Weighted Anderson clusters for the spin-(2, ½, ½) Heisenberg bond-alternating diamond chain

Each cell n ∈ ℤ has spins aₙ, bₙ and cₙ of lengths 2, ½ and ½ (ħ = 1), and

H = Σₙ [aₙ·bₙ + aₙ·cₙ + 1.5 (bₙ·aₙ₊₁ + cₙ·aₙ₊₁) + 0.5 bₙ·cₙ].

Bound the ground-state energy per cell, e, by sharing each coupling among its copies in a finite cluster, equally and then optimally.

Gaps come from the printed, rounded bounds.

If the translates of K add up to H, then e is at least K's lowest level. All bounds are verified and rounded outwards. On the consecutive sites a₁, b₁, c₁, a₂ (written a₁…a₂), equal shares give

K = a₁·b₁ + a₁·c₁ + (3/2) (b₁·a₂ + c₁·a₂) + (1/2) b₁·c₁.

For total spin 3, with a₁ + b₁ and a₁ + b₁ + c₁ of lengths (3/2, 1), (3/2, 2), (5/2, 2) or (5/2, 3), the matrix is [[−35/8, 9√6/10, 9/5, 0], [9√6/10, −27/40, −√6/10, 9/5], [9/5, −√6/10, −23/40, 3√6/5], [0, 9/5, 3√6/5, 5/8]]. The lowest sectors of K begin at −2.375 for total spin 0 (2 multiplets), −3.805 for 1 (4), −4.982 for 2 (4) and −6.1734 for 3 (4). So e ≥ −6.174.

On a₁…a₃, equal shares give

K = (1/2) (a₁·b₁ + a₂·b₂ + a₁·c₁ + a₂·c₂) + (3/4) (b₁·a₂ + b₂·a₃ + c₁·a₂ + c₂·a₃) + (1/4) (b₁·c₁ + b₂·c₂).

The lowest sectors of K begin at −5.052 for total spin 1 (45 multiplets), −5.441 for 2 (62), −5.790 for 3 (61) and −6.1122 for 4 (48). So e ≥ −6.113.

The lowest multiplet has ⟨a₁·b₁⟩ = −1.17 and ⟨a₂·b₂⟩ = −1.08; ⟨a₁·c₁⟩ = −1.17 and ⟨a₂·c₂⟩ = −1.08; ⟨b₁·a₂⟩ = −1.304 and ⟨b₂·a₃⟩ = −1.353; ⟨c₁·a₂⟩ = −1.304 and ⟨c₂·a₃⟩ = −1.353. To first order, moving part of a positive coupling to a copy with a higher mean raises the level, though the joint optimum need not follow this for every copy. Optimizing and rounding gives

K = 0.4 a₁·b₁ + 0.6 a₂·b₂ + 0.4 a₁·c₁ + 0.6 a₂·c₂ + 0.7 b₁·a₂ + 0.8 b₂·a₃ + 0.7 c₁·a₂ + 0.8 c₂·a₃ + 0.25 b₁·c₁ + 0.25 b₂·c₂.

The lowest sectors of K begin at −5.155 for total spin 1, −5.484 for 2, −5.802 for 3 and −6.106 for 4. So e ≥ −6.106.

Matrix-product states of bond dimension χ give e ≤ −5.745 (χ = 2), −6.036 (χ = 4) and −6.044 (χ = 8 to 48). For 9 of the 17 clusters tried, picked by their results, the table has the lower bound with equal shares, that level's total spin, and the bound with optimized shares. A gap is the distance to −6.044 as a fraction of |e| ≈ 6.044.

cluster | spins | states | equal shares | total spin | gap | optimized | gap | time
a₁…a₂ | 4 | 100 | −6.174 | 3 | 2.2% | −6.174 | 2.2% | 0.01 s
c₁…a₃ | 5 | 200 | −6.283 | 5/2 | 4.0% | −6.172 | 2.1% | 0.02 s
b₁…a₃ | 6 | 400 | −6.352 | 2 | 5.1% | −6.169 | 2.1% | 0.03 s
a₁…a₃ | 7 | 2000 | −6.113 | 4 | 1.1% | −6.106 | 1.0% | 0.1 s
b₁…c₃ | 8 | 1600 | −6.587 | 1 | 9.0% | −6.169 | 2.1% | 0.1 s
a₁…b₃ | 8 | 4000 | −6.214 | 7/2 | 2.8% | −6.106 | 1.0% | 0.2 s
c₁…a₄ | 8 | 4000 | −6.182 | 7/2 | 2.3% | −6.104 | 0.99% | 0.2 s
b₁…a₄ | 9 | 8000 | −6.229 | 3 | 3.1% | −6.100 | 0.93% | 0.3 s
b₁…b₄ | 10 | 16000 | −6.315 | 5/2 | 4.5% | −6.100 | 0.93% | 3 s

So −6.100 ≤ e ≤ −6.044. The lower bound comes from the row b₁…a₄, whose shares are listed below. The cluster b₁…c₃, which cuts a₁·b₁, a₁·c₁ on the left and b₃·a₄, c₃·a₄ on the right, leaves an optimized gap of 0.125, which is 2.1 times the 0.060 of c₁…a₄, which cuts a₁·c₁, b₁·a₂, b₁·c₁ on the left and a₄·b₄, a₄·c₄ on the right. On c₁…a₄ optimizing gains 0.078. With the rest kept equal, reweighting aₙ·bₙ and aₙ·cₙ alone recovers 3% of the unrounded gain; bₙ·aₙ₊₁ and cₙ·aₙ₊₁ alone, 98%; bₙ·cₙ alone, under 0.1% (separate gains need not add up).

On b₁…a₄, the rounded shares below, listed from left to right, prove e ≥ −6.100. At the optimum, some state of the lowest level gives all copies of a term one mean. The means are uncertified.

term | copies' means at equal shares | new shares | common mean at the optimum | trial state
aₙ·bₙ | −1.21, −1.21 | 0.43, 0.57 | −1.131 | −1.107
aₙ·cₙ | −1.21, −1.21 | 0.44, 0.56 | −1.131 | −1.107
bₙ·aₙ₊₁ | −1.47, −1.21, −1.26 | 0.06, 0.72, 0.72 | −1.321 | −1.318
cₙ·aₙ₊₁ | −1.47, −1.21, −1.26 | 0.06, 0.73, 0.71 | −1.321 | −1.318
bₙ·cₙ | 0.25, 0.25, 0.25 | 0.14, 2.53, −2.17 | 0.250 | 0.250

Periodic rings have the uncertified energies per cell −6.1681 for 2 cells (below [−6.100, −6.044]) and −6.0697 for 3 (inside).

With coupling J on bₙ·cₙ, the cluster a₁…a₃ has these rounded best shares. The upper bounds use χ ≤ 16.

J | equal-share bound | shares of aₙ·bₙ | aₙ·cₙ | bₙ·aₙ₊₁ | cₙ·aₙ₊₁ | bₙ·cₙ | e ≥ | e ≤
0.25 | −6.175 | 0.4, 0.6 | 0.4, 0.6 | 0.7, 0.8 | 0.7, 0.8 | 0.125, 0.125 | −6.169 | −6.107
0.75 | −6.050 | 0.4, 0.6 | 0.4, 0.6 | 0.7, 0.8 | 0.7, 0.8 | 0.375, 0.375 | −6.044 | −5.982
1 | −5.988 | 0.4, 0.6 | 0.4, 0.6 | 0.7, 0.8 | 0.7, 0.8 | 0.5, 0.5 | −5.981 | −5.919
1.5 | −5.863 | 0.4, 0.6 | 0.4, 0.6 | 0.7, 0.8 | 0.7, 0.8 | 0.75, 0.75 | −5.856 | −5.794